A donor in a prolate valley and a parabolic well

The masses along x, y and z are 1, 1 and 2. In effective atomic units H = ½p_x² + ½p_y² + 0.25p_z² + 0.25z² − 1/r. Enclose E, the second level with L_z = m = 1 and even parity under z → −z, in the 3D continuum.

Bounds are rounded outwards (lower ones down, upper ones up). Gaps and percentages come from the printed numbers.

Without the attraction the spectrum starts at E₀ = 0.25, the zero-point energy of the well.

Lowering every inverse mass to 0.5 and dropping the harmonic term leaves a Coulomb level with n = 3, so E ≥ −1/(2·0.5·3²) ≥ −0.11112.

To prove E ≥ ε, show that H − ε has at most one negative eigenvalue. For a share t of the kinetic energy, write H − ε = [t(p² + λ²)/2 − 1/r] + W. The bracket is diagonal in the Sturmians, which are Coulomb functions with the common exponent λ and ⟨1/r⟩ = 1. Its entries are tλn − 1, with n = radial nodes + ℓ + 1, so only the first few are negative. W is a sum of squares ‖Xψ‖². Projecting each Xψ on a few Sturmians can only lower it, and leaves a finite matrix (Bazley–Fox).

Take t = 0.5, λ = 0.49 and ε = −0.06003, so that W = 0.25(p_x² + p_y²) + 0.25z² + 0.000005. Drop the last term, which is positive. Let c₁ to c₈ be ψ's coefficients on (nℓ) = 2p, 3p, 4p, 4f, 5p, 5f, 6p, 6f. The bracket is nonnegative on all others, and on these it gives
  −0.51c₁² − 0.265c₂² − 0.02c₃² − 0.02c₄² + 0.225c₅² + 0.225c₆² + 0.47c₇² + 0.47c₈².
Projected on n ≤ 4, the term in p_x² + p_y² adds
  0.1906(c₁ + (3/7)c₂ − (2√10/35)c₃ + 0.3794c₄ − (3√5/70)c₅ + (6√30/245)c₆)²
  + 0.2100(c₂ + (√10/10)c₃ − (√15/210)c₄ − (√5/10)c₅ + (2√30/35)c₆)²
  + 0.1470(c₃ − (√6/42)c₄ + (√2/2)c₅ − (2√3/21)c₆)²
  + 0.07000(c₄ + (√2/4)c₆)²
  + 0.06125(c₅)²
  + 0.06125(c₆)².
The term in z² adds
  6.375(c₁ − (3/2)c₂ + (3√10/10)c₃ + (8√15/15)c₄ − (√5/10)c₅ − (2√30/15)c₆)²
  + 11.16(c₂ − (3√10/5)c₃ − 1.180c₄ + (3√5/5)c₅ + 2.295c₆ − (2√35/35)c₇ − (8√15/35)c₈)².
The sum has the diagonal 6.06, 25.5, 46.1, 42.8, 20.8, 62.5, 1.75, 9.22. Eliminating c₈ down to c₁ gives the pivots 9.22, 0.535, 6.36, 0.571, 8.46, 0.288, 0.0048, −2.03. With only one negative pivot, E ≥ −0.06003.

Now every square is projected on n ≤ N + 1 and ℓ ≤ max ℓ + 1. The upper bound is Rayleigh–Ritz's on n ≤ N, with its own λ, and both are checked in interval arithmetic.
N | max ℓ | functions | λ | t | lower | upper | gap/binding | seconds, given λ
3 | 2 | 2 | 1 | 0.17 | 0.07 | 1.12 | 14 | 0.05
4 | 3 | 4 | 1.1 | 0.13 | 0.102 | 0.70 | 8.1 | 0.06
6 | 5 | 9 | 1.5 | 0.075 | 0.128 | 0.43 | 4.1 | 0.05
8 | 7 | 16 | 1.5 | 0.063 | 0.147 | 0.33 | 2.5 | 0.06
11 | 10 | 30 | 1.5 | 0.056 | 0.158 | 0.269 | 1.5 | 0.06
15 | 14 | 56 | 1.5 | 0.05 | 0.1682 | 0.218 | 0.68 | 0.08
21 | 18 | 108 | 2 | 0.03 | 0.1730 | 0.196 | 0.31 | 0.09
29 | 22 | 198 | 2.5 | 0.02 | 0.1747 | 0.1851 | 0.14 | 0.1
41 | 28 | 378 | 3 | 0.014 | 0.17541 | 0.1788 | 0.046 | 0.4
56 | 36 | 684 | 3 | 0.014 | 0.17556 | 0.17633 | 0.010 | 1
The binding energy obeys 0.07367 ≤ E₀ − E ≤ 0.07444, and relative gaps use its lower end. The earlier lower bounds fall short of the best upper one by 390% (heaviest mass) and 321% (the worked projection).

At N = 29 and ε = 0.1747, W = 0.49(p_x² + p_y²) + 0.24|p_z − iz|² + 0.01z² + 0.0028. Without the term in p_x² + p_y², the bound is −1.6; without |p_z − iz|², the bound is 0.122; without z², the bound is 0.1700.

Keeping only the lowest angular momenta, at N = 29 and the same λ, with t searched afresh:
max ℓ | its weight in ψ at N = 56 (uncertified) | lower | upper
1 | 0.3381 | 0.00 | 0.94
3 | 0.2000 | 0.06 | 0.57
5 | 0.1500 | 0.104 | 0.41
7 | 0.1088 | 0.126 | 0.32
9 | 0.0747 | 0.144 | 0.268

The best Ritz function's moments (uncertified) are ⟨1/r⟩ ≈ 0.147, ⟨x² + y²⟩ ≈ 99.9, ⟨z²⟩ ≈ 0.500, ⟨p_x² + p_y²⟩ ≈ 0.146 and ⟨p_z²⟩ ≈ 0.503.

Other levels, bounded the same way:
sector | level | lower | upper | level − E ≥ | ≤
m = 0, even in z | 1 | −0.537024 | −0.537015 | −0.713354 | −0.712575
m = 2, even in z | 1 | 0.17168 | 0.17267 | −0.00465 | −0.00289
m = 1, even in z | 1 | 0.054604 | 0.054609 | −0.121726 | −0.120951

Varying the coefficient of z²:
coefficient of z² | E₀ | binding at least | at most
0.04 | 0.1 | 0.071355 | 0.071438
0.16 | 0.2 | 0.0722 | 0.0739
0.25 | 0.25 | 0.07367 | 0.07444